Casimir bounds for a Heisenberg magnet in a field on a graph of five sites and six bonds

Site i has spin sᵢ and spin vector Sᵢ (ħ = 1). Enclose the lowest eigenvalue E₀ of
  H = 2S₁·S₂ + 3S₁·S₃ + 3S₂·S₃ + 2S₂·S₄ + 3S₃·S₄ − S₃·S₅ − 12Σᵢ Sᵢᶻ, with all spins 3/2

Bounds are rounded outwards (lower ones down, upper ones up). Percentages come from the rounded numbers as printed.

Giving each term its own lowest eigenvalue, E₀ ≥ −141. Larger blocks can do better, and the addition of angular momenta solves some of them.

If the spins of two groups of sites add up to p ≥ q, the scalar product of their spin vectors is at least −q(p + 1). Two groups of sites whose spins add up to p and q have, at total spin S, a scalar product of at least [S(S+1) − p(p+1) − q(q+1)]/2. When a block's field μ equals one of its allowed values of S, S(S+1)/2 − μS is least there. Allowing single bonds to take shares of the field, write H as the sum of the left sides in
  −S₃·S₅ ≥ −9/4
  12(−S₅ᶻ) ≥ −18
  2[S₁·S₂ − 3(S₁ + S₂)ᶻ] ≥ 2[(12 − 2·(15/4))/2 − 9] = −27/2
  3[S₁·S₃ − 2(S₁ + S₃)ᶻ] ≥ 3[(6 − 2·(15/4))/2 − 4] = −57/4
  3S₂·S₃ ≥ −3·(3/2)·(5/2) = −45/4
  2[S₂·S₄ − 3(S₂ + S₄)ᶻ] ≥ −27/2
  3[S₃·S₄ − 2(S₃ + S₄)ᶻ] ≥ −57/4
The shared terms add up: −2·3 − 3·2 = −12 for S₁ᶻ, S₄ᶻ; −2·3 − 2·3 = −12 for S₂ᶻ; −3·2 − 3·2 = −12 for S₃ᶻ. So E₀ ≥ −87.

Allowing stars (a site with some of its neighbours), write H as the sum of the left sides in
  −S₃·S₅ ≥ −9/4
  12(−S₅ᶻ) ≥ −18
  (3/2)[S₁·S₂ − 2(S₁ + S₂)ᶻ] ≥ (3/2)[(6 − 2·(15/4))/2 − 4] = −57/8
  (3/2)[S₂·S₃ − (S₂ + S₃)ᶻ] ≥ (3/2)[(2 − 2·(15/4))/2 − 1] = −45/8
  (3/2)[S₂·S₃ − 2(S₂ + S₃)ᶻ] ≥ −57/8
  (3/2)[S₂·S₄ − 2(S₂ + S₄)ᶻ] ≥ −57/8
  (1/4)[S₂·(S₁ + S₄) − (5/2)(S₁ + S₂ + S₄)ᶻ] ≥ (1/4)[(35/4 − 15/4 − 12)/2 − 25/4] = −39/16
  (1/4)[S₂·(S₁ + S₄) − (7/2)(S₁ + S₂ + S₄)ᶻ] ≥ (1/4)[(63/4 − 15/4 − 12)/2 − 49/4] = −49/16
  3[S₃·(S₁ + S₄) − (5/2)(S₁ + S₃ + S₄)ᶻ] ≥ 3[(35/4 − 15/4 − 12)/2 − 25/4] = −117/4
Here 3/2 + 1/4 + 1/4 = 2 for S₁·S₂, S₂·S₄; −(3/2)·2 − (1/4)·(5/2) − (1/4)·(7/2) − 3·(5/2) = −12 for S₁ᶻ, S₄ᶻ; −(3/2)·2 − 3/2 − (3/2)·2 − (3/2)·2 − (1/4)·(5/2) − (1/4)·(7/2) = −12 for S₂ᶻ; 3/2 + 3/2 = 3 for S₂·S₃; −3/2 − (3/2)·2 − 3·(5/2) = −12 for S₃ᶻ. So E₀ ≥ −82.

Over all pairs of a group with total spin S, Σ Sᵢ·Sⱼ = [S(S+1) − Σ sᵢ(sᵢ+1)]/2. Allowing fully connected groups, write H as the sum of the left sides in
  −S₃·S₅ ≥ −9/4
  12(−S₅ᶻ) ≥ −18
  (6/29)[S₁·S₂ − 3(S₁ + S₂)ᶻ] ≥ (6/29)[(12 − 2·(15/4))/2 − 9] = −81/58
  (6/29)[S₂·S₄ − 3(S₂ + S₄)ᶻ] ≥ −81/58
  (16/29)[S₂·(S₁ + S₄) − (9/2)(S₁ + S₂ + S₄)ᶻ] ≥ (16/29)[(99/4 − 15/4 − 12)/2 − 81/4] = −252/29
  (18/29)[S₃·(S₁ + S₄) − (5/2)(S₁ + S₃ + S₄)ᶻ] ≥ (18/29)[(35/4 − 15/4 − 12)/2 − 25/4] = −351/58
  (18/29)[S₃·(S₁ + S₄) − (7/2)(S₁ + S₃ + S₄)ᶻ] ≥ (18/29)[(63/4 − 15/4 − 12)/2 − 49/4] = −441/58
  (15/29)[S₃·(S₁ + S₂ + S₄) − 4(S₁ + S₂ + S₃ + S₄)ᶻ] ≥ (15/29)[(20 − 15/4 − 99/4)/2 − 16] = −1215/116
  (36/29)[S₁·S₂ + S₁·S₃ + S₂·S₃ − (5/2)(S₁ + S₂ + S₃)ᶻ] ≥ (36/29)[(35/4 − 3·(15/4))/2 − 25/4] = −270/29
  (36/29)[S₂·S₃ + S₂·S₄ + S₃·S₄ − (5/2)(S₂ + S₃ + S₄)ᶻ] ≥ −270/29
Here 6/29 + 16/29 + 36/29 = 2 for S₁·S₂, S₂·S₄; −(6/29)·3 − (16/29)·(9/2) − (18/29)·(5/2) − (18/29)·(7/2) − (15/29)·4 − (36/29)·(5/2) = −12 for S₁ᶻ, S₄ᶻ; −(6/29)·3 − (6/29)·3 − (16/29)·(9/2) − (15/29)·4 − (36/29)·(5/2) − (36/29)·(5/2) = −12 for S₂ᶻ; 18/29 + 18/29 + 15/29 + 36/29 = 3 for S₁·S₃, S₃·S₄; −(18/29)·(5/2) − (18/29)·(7/2) − (15/29)·4 − (36/29)·(5/2) − (36/29)·(5/2) = −12 for S₃ᶻ; 15/29 + 36/29 + 36/29 = 3 for S₂·S₃. So E₀ ≥ −2160/29 ≥ −74.4828. Allowing bipartite blocks (two groups with every bond between them) gains nothing.

For an upper bound, take the state with
  S₁ + S₂ + S₄ (spin 9/2) and S₃ coupled to spin 4 up, with scalar product −17/4 and ⟨S₁ᶻ⟩ = ⟨S₂ᶻ⟩ = ⟨S₄ᶻ⟩ = 41/30, ⟨S₃ᶻ⟩ = −1/10
  S₅ᶻ = 3/2
In a group of sites at its largest spin p, Sᵢ acts as sᵢ/p times the group's spin, and an inner bond gives sᵢsⱼ. The moments follow from a rule: if spins p and q are coupled to total spin S with Sᶻ = S, the first has the mean z component [S(S+1) + p(p+1) − q(q+1)]/(2S + 2). A bond between separate factors of the state gives ⟨Sᵢᶻ⟩⟨Sⱼᶻ⟩. This gives ⟨H⟩ = 2·(9/4) + 3·(−17/12) + 3·(−17/12) + 2·(9/4) + 3·(−17/12) − (−1/10)·(3/2) − 12·(11/2) = −348/5 = −69.6.

Hence −74.4828 ≤ E₀ ≤ −69.6, a gap of 7.0% of the trial energy's depth below the spectrum's mean (at 0). Numerically (uncertified) E₀ ≈ −69.8291, so the lower bound has 95% of the slack.